An exciton in an anisotropic sheet

The reduced masses along x and y are 1 and 20. In effective atomic units H = ½p_x² + 0.025p_y² − 1/r. Enclose E, the second level with even parity under x → −x and even parity under y → −y, in the 2D continuum.

Bounds are rounded outwards (lower ones down, upper ones up). Gaps and percentages come from the printed numbers.

Lowering every inverse mass to 0.05 leaves a Coulomb level with n = 3/2, so E ≥ −1/(2·0.05·1.5²) ≥ −4.445.

To prove E ≥ ε, show that H − ε has at most one negative eigenvalue. For a share t of the kinetic energy, write H − ε = [t(p² + λ²)/2 − 1/r] + W. The bracket is diagonal in the Sturmians, which are Coulomb functions with the common exponent λ and ⟨1/r⟩ = 1. Its entries are tλn − 1, with n = radial nodes + |m| + ½, so only the first few are negative. W is a sum of squares ‖Xψ‖². Projecting each Xψ on a few Sturmians can only lower it, and leaves a finite matrix (Bazley–Fox).

Take t = 0.05, λ = 8.8 and ε = −1.937, so that W = 0.475p_x² + 0.001. Drop the last term, which is positive. Let c₁ to c₁₂ be ψ's coefficients on (n, abs(m)) = (1/2, 0), (3/2, 0), (5/2, 0), (5/2, 2), (7/2, 0), (7/2, 2), (9/2, 0), (9/2, 2), (9/2, 4), (11/2, 0), (11/2, 2), (11/2, 4). The bracket is nonnegative on all others, and on these it gives
  −0.78c₁² − 0.34c₂² + 0.1c₃² + 0.1c₄² + 0.54c₅² + 0.54c₆² + 0.98c₇² + 0.98c₈² + 0.98c₉² + 1.42c₁₀² + 1.42c₁₁² + 1.42c₁₂².
Projected on n ≤ 9/2, the term in p_x² adds
  0.9753(c₁ + (6/7)c₂ − (5/14)c₃ − (25√3/28)c₄ − (1/2)c₅ − (√15/4)c₆ − (9/14)c₇ − (9√5/28)c₈ − (5/14)c₁₀ − (√105/28)c₁₁)²
  + 1.791(c₂ + (3/4)c₃ + (√3/8)c₄ − (7/12)c₅ − (7√15/24)c₆ − (3/4)c₇ − (3√5/8)c₈ − (5/12)c₁₀ − (√105/24)c₁₁)²
  + 2.351(c₃ + (√3/6)c₄ + (5/9)c₅ + (√15/18)c₆ − c₇ − (√5/2)c₈ − (5/9)c₁₀ − (√105/18)c₁₁)²
  + 2.519(c₄ + (7√5/45)c₆ − (√15/15)c₈ − (2√105/15)c₉ − (√35/45)c₁₁ − (2√105/45)c₁₂)²
  + 2.322(c₅ + (√15/10)c₆ − c₁₀ − (√105/10)c₁₁)²
  + 2.438(c₆ − (√7/7)c₁₁ − (2√21/7)c₁₂)².
The sum has the diagonal 0.195, 2.17, 3.58, 5.23, 4.44, 6.94, 4.74, 5.85, 5.68, 4.90, 5.47, 6.12. Eliminating c₁₂ down to c₁ gives the pivots 6.12, 5.17, 2.44, 5.28, 4.41, 1.60, 3.91, 1.43, 2.71, 0.543, 0.015, −0.760. With only one negative pivot, E ≥ −1.937.

Now every square is projected on n ≤ N + 1 and abs(m) ≤ max abs(m) + 1. The upper bound is Rayleigh–Ritz's on n ≤ N, with its own λ, and both are checked in interval arithmetic.
N | max abs(m) | functions | λ | t | lower | upper | gap/binding | seconds, given λ
3/2 | 1 | 2 | 10 | 0.049 | −2.7 | −0.42 | 2.0 | 0.03
5/2 | 2 | 4 | 10 | 0.049 | −2.6 | −0.56 | 1.8 | 0.06
9/2 | 4 | 9 | 8 | 0.049 | −1.93 | −0.84 | 0.94 | 0.06
13/2 | 6 | 16 | 8 | 0.047 | −1.55 | −0.99 | 0.48 | 0.06
19/2 | 9 | 30 | 8 | 0.041 | −1.32 | −1.096 | 0.19 | 0.07
27/2 | 10 | 54 | 8 | 0.038 | −1.228 | −1.134 | 0.081 | 0.07
39/2 | 12 | 98 | 10 | 0.023 | −1.187 | −1.149 | 0.033 | 0.09
55/2 | 15 | 168 | 12 | 0.016 | −1.170 | −1.1545 | 0.013 | 0.1
79/2 | 19 | 310 | 15 | 0.01 | −1.1623 | −1.1568 | 0.0048 | 0.3
111/2 | 24 | 572 | 15 | 0.01 | −1.1596 | −1.1573 | 0.0020 | 0.9
The binding energy obeys 1.1573 ≤ −E ≤ 1.1596, and relative gaps use its lower end. The earlier lower bounds fall short of the best upper one by 284% (heaviest mass) and 67% (the worked projection).

At N = 79/2 and ε = −1.1623, W = 0.495p_x² + 0.02p_y² + 0.0373. Without the term in p_x², the bound is −11.0; without p_y², the bound is −2.8.

Keeping only the lowest angular momenta, at N = 79/2 and the same λ, with t searched afresh:
max abs(m) | its weight in ψ at N = 111/2 (uncertified) | lower | upper
0 | 0.7722 | −2.5 | −0.42
2 | 0.1542 | −1.66 | −0.76
4 | 0.0467 | −1.36 | −0.97
6 | 0.0171 | −1.240 | −1.081
8 | 0.0063 | −1.193 | −1.126

The best Ritz function's moments (uncertified) are ⟨1/r⟩ ≈ 2.31, ⟨x²⟩ ≈ 0.473, ⟨y²⟩ ≈ 0.164, ⟨p_x²⟩ ≈ 1.06 and ⟨p_y²⟩ ≈ 25.0.

Other levels, bounded the same way:
sector | level | lower | upper | level − E ≥ | ≤
even in x, odd in y | 1 | −1.5668 | −1.5666 | −0.4095 | −0.4070
odd in x, even in y | 1 | −0.3708 | −0.3707 | 0.7865 | 0.7889
odd in x, odd in y | 1 | −0.2392 | −0.2391 | 0.9181 | 0.9205
even in x, even in y | 1 | −7.2339 | −7.2244 | −6.0766 | −6.0648

Varying the mass along y:
mass along y | binding at least | at most
6 | 0.5914 | 0.5926
14 | 0.9522 | 0.9547
20 | 1.1573 | 1.1596
28 | 1.3847 | 1.3890